A sum of squares for the XY model on the complete graph of five sites

Each site has a spin ½ with Pauli matrices X, Y, Z, and a string is a product of these. Enclose the lowest eigenvalue E₀ of
  (a) H = X₁X₂ + X₁X₃ + X₁X₄ + X₁X₅ + X₂X₃ + X₂X₄ + X₂X₅ + X₃X₄ + X₃X₅ + X₄X₅ − Y₁Y₂ − Y₁Y₃ − Y₁Y₄ − Y₁Y₅ − Y₂Y₃ − Y₂Y₄ − Y₂Y₅ − Y₃Y₄ − Y₃Y₅ − Y₄Y₅
  (b) H = −2X₁X₂ − 4X₁X₃ − 2X₁X₄ − 2X₁X₅ − 4X₂X₃ − 2X₂X₄ − 2X₂X₅ − 4X₃X₄ − 4X₃X₅ − 2X₄X₅ − Y₁Y₂ − 3Y₁Y₃ − Y₁Y₄ − 3Y₁Y₅ − 3Y₂Y₃ − Y₂Y₄ − 3Y₂Y₅ − 3Y₃Y₄ − 2Y₃Y₅ − 3Y₄Y₅

Bounds are rounded outwards (lower ones down, upper ones up). Unless stated otherwise, percentages come from the rounded numbers as printed.

(a) Giving each term its own lowest eigenvalue, E₀ ≥ −20. The aim is to write the energy as a constant plus squares A†A, whose means cannot be negative. H is unchanged by the site permutations (1 2 3 4 5) and (1 2). Average the ground state over the group that these generate, and write ≃ between operators that then have equal means. Then H ≃ 10X₁X₂ − 10Y₁Y₂. In A†A, two strings with real coefficients leave a cross term only if they commute, and a relative factor i reverses that. Take
  A₁ = X₁X₂ − X₁X₃ + 3X₁X₄ + 2X₂X₄ − 4X₃X₄ − X₃X₅ + 4Y₁Y₂ − 3Y₁Y₃ − 4Y₂Y₄ + 8Y₂Y₅ + Y₃Y₄ − 5Y₃Y₅ − 4iY₁Z₂X₃ + 5iY₁X₂Z₃ − 5iY₁Z₂X₄ − 3iZ₁Y₂X₄ + 7iY₁Z₃X₄
    A₁†A₁ = 287 + 44X₂X₃ + 116X₂X₄ + 36X₁X₄ + 12X₁X₂X₃X₄ − 2X₁X₂X₃X₅ + 26Z₁Z₂ + 2X₁X₂Y₃Y₄ − 10X₁X₂Y₃Y₅ − 58Z₁Z₃ − 44Z₁X₂Z₃X₄ + 76X₃X₄ + 2X₁X₅ + 8X₁Y₂X₃Y₄ − 16X₁Y₂X₃Y₅ + 14Z₁Z₂X₃X₄ − 42Y₁Y₂X₃X₄ + 42X₁X₂ − 24X₁X₃ − 6X₁X₃X₄X₅ + 48X₁Y₂X₄Y₅ − 30X₁Y₃X₄Y₅ − 38Y₁Y₂ − 4X₂X₃X₄X₅ − 52Y₁X₂Y₃X₄ + 16Z₂Z₄ − 20X₂Y₃X₄Y₅ + 8X₄X₅ − 64Y₂X₃X₄Y₅ + 8Z₃Z₄ − 56Y₁Y₃ − 8Y₁Y₂X₃X₅ + 8Y₂X₃Y₄X₅ − 10Z₃Z₅ − 10Y₁X₂Y₃X₅ − 14Y₁Y₃X₄X₅ − 152Y₂Y₃ − 38Y₁Y₄ + 94Y₁Y₅ + 32Y₁Y₂Y₃Y₄ − 88Y₁Y₂Y₃Y₅ − 6Z₂Z₃ − 18X₁Y₂Y₃X₄ − 74Y₄Y₅ + 56Y₂Y₃Y₄Y₅ − 42Y₁X₂X₃Y₄ − 48Y₁Z₂Z₃Y₄ + 24Z₁Z₄ − 56Y₁Y₂Z₃Z₄ + 114Y₁X₂X₃Y₅ + 120Y₁Z₂Z₃Y₅ + 80Y₁X₂X₄Y₅ − 10Y₁Z₂Y₃Z₄ − 6Z₁Y₂Y₃Z₄ + 70Y₁X₃X₄Y₅ + 30X₁Z₂Z₃X₄ ≃ 287 + 300X₁X₂ + 4Y₁Y₂X₃X₄ − 264Y₁Y₂
Let W = A₁†A₁, and compare it with the energy term by term:
operator | coefficient in W | in 30H
X₁X₂ | 300 | 300
Y₁Y₂ | −264 | −300
Y₁Y₂X₃X₄ | 4 | 0
1 | 287 | 0
So 30H ≃ W − 287 − 36Y₁Y₂ − 4Y₁Y₂X₃X₄. As ⟨W⟩ ≥ 0 and no string's mean exceeds 1 in size, E₀ ≥ (−287 − 36 − 4)/30 = −109/10 = −10.9.

For an upper bound, take these blocks side by side (unnormalized, with Z = 1 on ↑):
  4|↑↑↑⟩ + 3i|↑↑↓⟩ + 3i|↑↓↑⟩ − 3|↑↓↓⟩ + 3i|↓↑↑⟩ − 3|↓↑↓⟩ − 3|↓↓↑⟩ − 4i|↓↓↓⟩ on sites 1, 4 and 5, with ⟨X₁⟩ = ⟨X₄⟩ = ⟨X₅⟩ = 0, ⟨Y₁⟩ = ⟨Y₄⟩ = ⟨Y₅⟩ = ⟨Y₁Y₄⟩ = ⟨Y₁Y₅⟩ = ⟨Y₄Y₅⟩ = 42/43, ⟨X₁X₄⟩ = ⟨X₁X₅⟩ = ⟨X₄X₅⟩ = −6/43
  5|↑↑⟩ + 4i|↑↓⟩ + 4i|↓↑⟩ − 5|↓↓⟩ on sites 2 and 3, with ⟨X₂⟩ = ⟨X₃⟩ = 0, ⟨Y₂⟩ = ⟨Y₃⟩ = 40/41, ⟨X₂X₃⟩ = −9/41, ⟨Y₂Y₃⟩ = 1
A term's mean is the product of its parts' means in the blocks. This gives ⟨H⟩ = −6/43 − 6/43 − 9/41 − 6/43 − (42/43)·(40/41) − (42/43)·(40/41) − 42/43 − 42/43 − 1 − (40/41)·(42/43) − (40/41)·(42/43) − (40/41)·(42/43) − (40/41)·(42/43) − 42/43 ≤ −10.2858.

Hence −10.9 ≤ E₀ ≤ −10.2858, a gap of 6.0% of the trial energy's depth below the spectrum's mean (at 0). Numerically (uncertified) E₀ ≈ −10.5830, so the lower bound has 52% of the slack.

(b) Term by term, E₀ ≥ −51. H is unchanged by the site permutations (1 2 4) and (1 2). Average the ground state over the group that these generate, and write ≃ between operators that then have equal means. Then H ≃ −6X₁X₂ − 12X₁X₃ − 6X₁X₅ − 4X₃X₅ − 3Y₁Y₂ − 9Y₁Y₃ − 9Y₁Y₅ − 2Y₃Y₅. Take
  A₁ = 12 − X₁X₂ − 4X₁X₃ − 3X₂X₅ − 2X₃X₅ − 4Y₁Y₅ − 3Y₂Y₃ − Y₃Y₅
    A₁² = 200 − 24X₁X₂ − 96X₁X₃ − 72X₂X₅ − 48X₃X₅ − 96Y₁Y₅ − 72Y₂Y₃ − 24Y₃Y₅ + 20X₂X₃ + 22X₁X₅ + 28X₁X₂X₃X₅ + 2X₁X₂Y₃Y₅ − 4Z₃Z₅ + 24Y₁Y₂Y₃Y₅ + 8Y₁Y₃ + 6Y₂Y₅ ≃ 200 − 24X₁X₂ − 76X₁X₃ − 50X₁X₅ − 48X₃X₅ − 90Y₁Y₅ − 64Y₁Y₃ − 24Y₃Y₅ + 28X₁X₂X₃X₅ + 2X₁X₂Y₃Y₅ − 4Z₃Z₅ + 24Y₁Y₂Y₃Y₅
  A₂ = 4X₂X₃ + 3X₃X₅ − 6X₄X₅ − 6Y₁Y₃ − Y₃Y₅ + 4Y₄Y₅ − 8iY₁X₂Z₃ − 4iX₁Y₂Z₃
    A₂†A₂ = 194 + 24X₂X₅ − 48X₂X₃X₄X₅ + 32X₂X₃Y₄Y₅ − 64Y₁Y₃ − 36X₃X₄ + 6Z₃Z₅ − 48Y₁X₂Y₃X₅ − 24X₁Y₂Y₃X₅ + 72Y₁Y₃X₄X₅ + 48Z₄Z₅ + 12Y₁Y₅ − 48Y₁Y₃Y₄Y₅ − 96X₂X₃ − 8Y₃Y₄ − 16Y₁X₂X₃Y₅ − 8X₁Y₂X₃Y₅ + 64Z₁Z₂ ≃ 194 + 24X₁X₅ − 48X₁X₂X₃X₅ + 8Y₁X₂X₃Y₅ − 72Y₁Y₃ − 132X₁X₃ + 6Z₃Z₅ + 48Z₁Z₅ + 12Y₁Y₅ − 48Y₁Y₂Y₃Y₅ + 64Z₁Z₂
  A₃ = X₁ − X₄ + iY₁Z₄ − iZ₁Y₄
    A₃†A₃ = 4 − 4X₁X₄ − 4Z₁Z₄ − 4Y₁Y₄ ≃ 4 − 4X₁X₂ − 4Z₁Z₂ − 4Y₁Y₂
  A₄ = Y₂ − Y₅ + iZ₂X₅ − iX₂Z₅
    A₄†A₄ = 4 − 4Y₂Y₅ − 4X₂X₅ − 4Z₂Z₅ ≃ 4 − 4Y₁Y₅ − 4X₁X₅ − 4Z₁Z₅
Let W = 2A₁² + A₂†A₂ + 18A₃†A₃ + 12A₄†A₄:
operator | in W | in 24H
X₁X₂ | 2·(−24) + 18·(−4) = −120 | −144
X₁X₃ | 2·(−76) − 132 = −284 | −288
X₁X₅ | 2·(−50) + 24 + 12·(−4) = −124 | −144
X₃X₅ | 2·(−48) = −96 | −96
Y₁Y₂ | 18·(−4) = −72 | −72
Y₁Y₃ | 2·(−64) − 72 = −200 | −216
Y₁Y₅ | 2·(−90) + 12 + 12·(−4) = −216 | −216
Y₃Y₅ | 2·(−24) = −48 | −48
X₁X₂X₃X₅ | 2·28 − 48 = 8 | 0
X₁X₂Y₃Y₅ | 2·2 = 4 | 0
Z₃Z₅ | 2·(−4) + 6 = −2 | 0
Y₁Y₂Y₃Y₅ | 2·24 − 48 = 0 | 0
Y₁X₂X₃Y₅ | 8 | 0
Z₁Z₅ | 48 + 12·(−4) = 0 | 0
Z₁Z₂ | 64 + 18·(−4) = −8 | 0
1 | 2·200 + 194 + 18·4 + 12·4 = 714 | 0
So 24H ≃ W − 714 − 24X₁X₂ − 4X₁X₃ − 20X₁X₅ − 16Y₁Y₃ − 8X₁X₂X₃X₅ − 4X₁X₂Y₃Y₅ + 2Z₃Z₅ − 8Y₁X₂X₃Y₅ + 8Z₁Z₂. Thus E₀ ≥ (−714 − 24 − 4 − 20 − 16 − 8 − 4 − 2 − 8 − 8)/24 = −101/3 ≥ −33.6667.

For an upper bound, take these blocks side by side:
  2|↑↑↑⟩ − 3|↑↑↓⟩ − 3|↑↓↑⟩ + 3|↑↓↓⟩ − 3|↓↑↑⟩ + 3|↓↑↓⟩ + 3|↓↓↑⟩ − 2|↓↓↓⟩ on sites 1, 2 and 3, with ⟨X₁⟩ = ⟨X₂⟩ = ⟨X₃⟩ = −30/31, ⟨Y₁⟩ = ⟨Y₂⟩ = ⟨Y₃⟩ = 0, ⟨X₁X₂⟩ = ⟨X₁X₃⟩ = ⟨X₂X₃⟩ = 30/31, ⟨Y₁Y₂⟩ = ⟨Y₁Y₃⟩ = ⟨Y₂Y₃⟩ = 6/31
  4|↑↑⟩ − 5|↑↓⟩ − 5|↓↑⟩ + 4|↓↓⟩ on sites 4 and 5, with ⟨X₄⟩ = ⟨X₅⟩ = −40/41, ⟨Y₄⟩ = ⟨Y₅⟩ = 0, ⟨X₄X₅⟩ = 1, ⟨Y₄Y₅⟩ = 9/41
This gives ⟨H⟩ = −2·(30/31) − 4·(30/31) − 2·(−30/31)·(−40/41) − 2·(−30/31)·(−40/41) − 4·(30/31) − 2·(−30/31)·(−40/41) − 2·(−30/31)·(−40/41) − 4·(−30/31)·(−40/41) − 4·(−30/31)·(−40/41) − 2 − 6/31 − 3·(6/31) − 3·(6/31) − 3·(9/41) ≤ −28.7970.

Hence −33.6667 ≤ E₀ ≤ −28.7970, a gap of 17% of the trial energy's depth below the spectrum's mean (at 0). Numerically E₀ ≈ −31.2468, so the upper bound has 50% of the slack. Of the unrounded lower bound's slack in the ground state, in shares rounded to add up, the squares in turn hold 16%, 14%, 0%, 1%, and the leftover terms 69%.